Model of an ion on its carrier and first blue sideband: bounds on ⟨a†a⟩

A doublet (σz = ±1, σ₊ = σ₋† = |↑⟩⟨↓|) couples to an untruncated oscillator a. In units of a's quantum,
H = a†a + σz + (σ₊ + σ₋) + 0.6(a†σ₊ + aσ₋).
Enclose ⟨a†a⟩ in the lowest of the states that H connects to |0,↑⟩ (no quanta).

Bounds are rounded outwards (lower ones down, upper ones up), and pivots are rounded down. Widths come from the printed numbers.

aσ₋ annihilates |0,↑⟩, and σ₋ and a†σ₊ alternately generate |0,↑⟩, |0,↓⟩, |1,↑⟩, |1,↓⟩, |2,↑⟩, …. In this chain d(n) = ⟨n|H|n⟩ and β(n) = ⟨n−1|H|n⟩², counting sites from 0.
|j,↑⟩: d(2j) = j + 1, β(2j) = 0.36j.
|j,↓⟩: d(2j+1) = j − 1, β(2j+1) = 1.
Thus d = 1, −1, 2, 0, 3, 1, 4, 2, … and β = 0, 1, 0.36, 1, 0.72, 1, 1.08, 1, ….

The lowest state is a trial state for H + εa†a, whose lowest level therefore obeys E(ε) ≤ E(0) + ε⟨a†a⟩. So E(0) is needed from above, and E(±ε) from below. The state ψ = (40, −100, 22, −16, 3, −1) has Σψ² = 12350 and Σdψ² = 1600 − 10000 + 968 + 27 + 1 = −7404, and the links subtract 2(4000√1 + 2200√0.36 + 352√1 + 48√0.72 + 3√1) ≥ 11431.4, so ⟨H⟩ ≤ (−7404 − 11431.4)/12350 ≤ −1.5251. Its own value of a†a, (484 + 256 + 18 + 2)/12350 ≈ 0.0615, is no bound.

For ε = 0.05, d(2j) = 1.05j + 1 and d(2j+1) = 1.05j − 1. For any weight q > 0, a link can lower the energy by at most qψ(n)² + (β/q)ψ(n−1)², by a completed square. So H ≥ diag R, with R(n) = d(n) − q(n) − β(n+1)/q(n+1) and q(0) = 0. The weights q(2j) = 0.8j and q(2j+1) = 0.8 give
R(2j) = 1.05j + 1 − 0.8j − 1.25 = 0.25j − 0.25,
R(2j+1) = 1.05j − 1 − 0.8 − 0.45 = 1.05j − 2.25.
Beyond site 5, R(n) ≥ R(6) = 0.5 ≥ x = −1.5225, so there the pivots of H − x, eliminated inwards by p(n) = d(n) − x − β(n+1)/p(n+1), are at least q(n). From q(6) = 2.4, rounding down:
p(5): 2.6225 − 1.08/2.4 → 2.1725
p(4): 4.6225 − 1/2.1725 → 4.1622
p(3): 1.5725 − 0.72/4.1622 → 1.3995
p(2): 3.5725 − 1/1.3995 → 2.8579
p(1): 0.5225 − 0.36/2.8579 → 0.3965
p(0): 2.5225 − 1/0.3965 → 0.0004
All are positive, so E(0.05) ≥ −1.5225.

For ε = −0.05, d(2j) = 0.95j + 1 and d(2j+1) = 0.95j − 1. The same q gives R(2j) = 0.15j − 0.25 and R(2j+1) = 0.95j − 2.25. Beyond site 5, R(n) ≥ R(6) = 0.2 ≥ x = −1.5286, and from q(6) = 2.4:
p(5): 2.4286 − 1.08/2.4 → 1.9786
p(4): 4.4286 − 1/1.9786 → 3.9231
p(3): 1.4786 − 0.72/3.9231 → 1.295
p(2): 3.4786 − 1/1.295 → 2.7063
p(1): 0.5286 − 0.36/2.7063 → 0.3955
p(0): 2.5286 − 1/0.3955 → 0.0001
So E(−0.05) ≥ −1.5286.

Hence ⟨a†a⟩ ≥ (−1.5225 + 1.5251)/0.05 = 0.052 and ⟨a†a⟩ ≤ (−1.5251 + 1.5286)/0.05 = 0.07. With more digits in the energies, and ⟨a†a⟩ ≈ 0.0606 as the scale:
last site kept | ε | lower | upper | width/⟨a†a⟩
2 | ±0.1 | −0.42 | 0.53 | 16
2 | ±0.01 | −4.60 | 4.71 | 154
2 | ±0.001 | −46.5 | 46.6 | 1536
5 | ±0.1 | 0.055 | 0.068 | 0.21
5 | ±0.01 | 0.052 | 0.070 | 0.30
5 | ±0.001 | −0.02 | 0.14 | 2.6
9 | ±0.1 | 0.0561 | 0.0661 | 0.17
9 | ±0.01 | 0.06013 | 0.06112 | 0.016
9 | ±0.001 | 0.060571 | 0.060672 | 0.0017

The curvature −E″(0) ≈ 0.098 adds about 0.098|ε| to the width at small ε, while errors in the energies are divided by |ε|. From the row with last site 9 and ε = ±0.001, 0.060571 ≤ ⟨a†a⟩ ≤ 0.060672.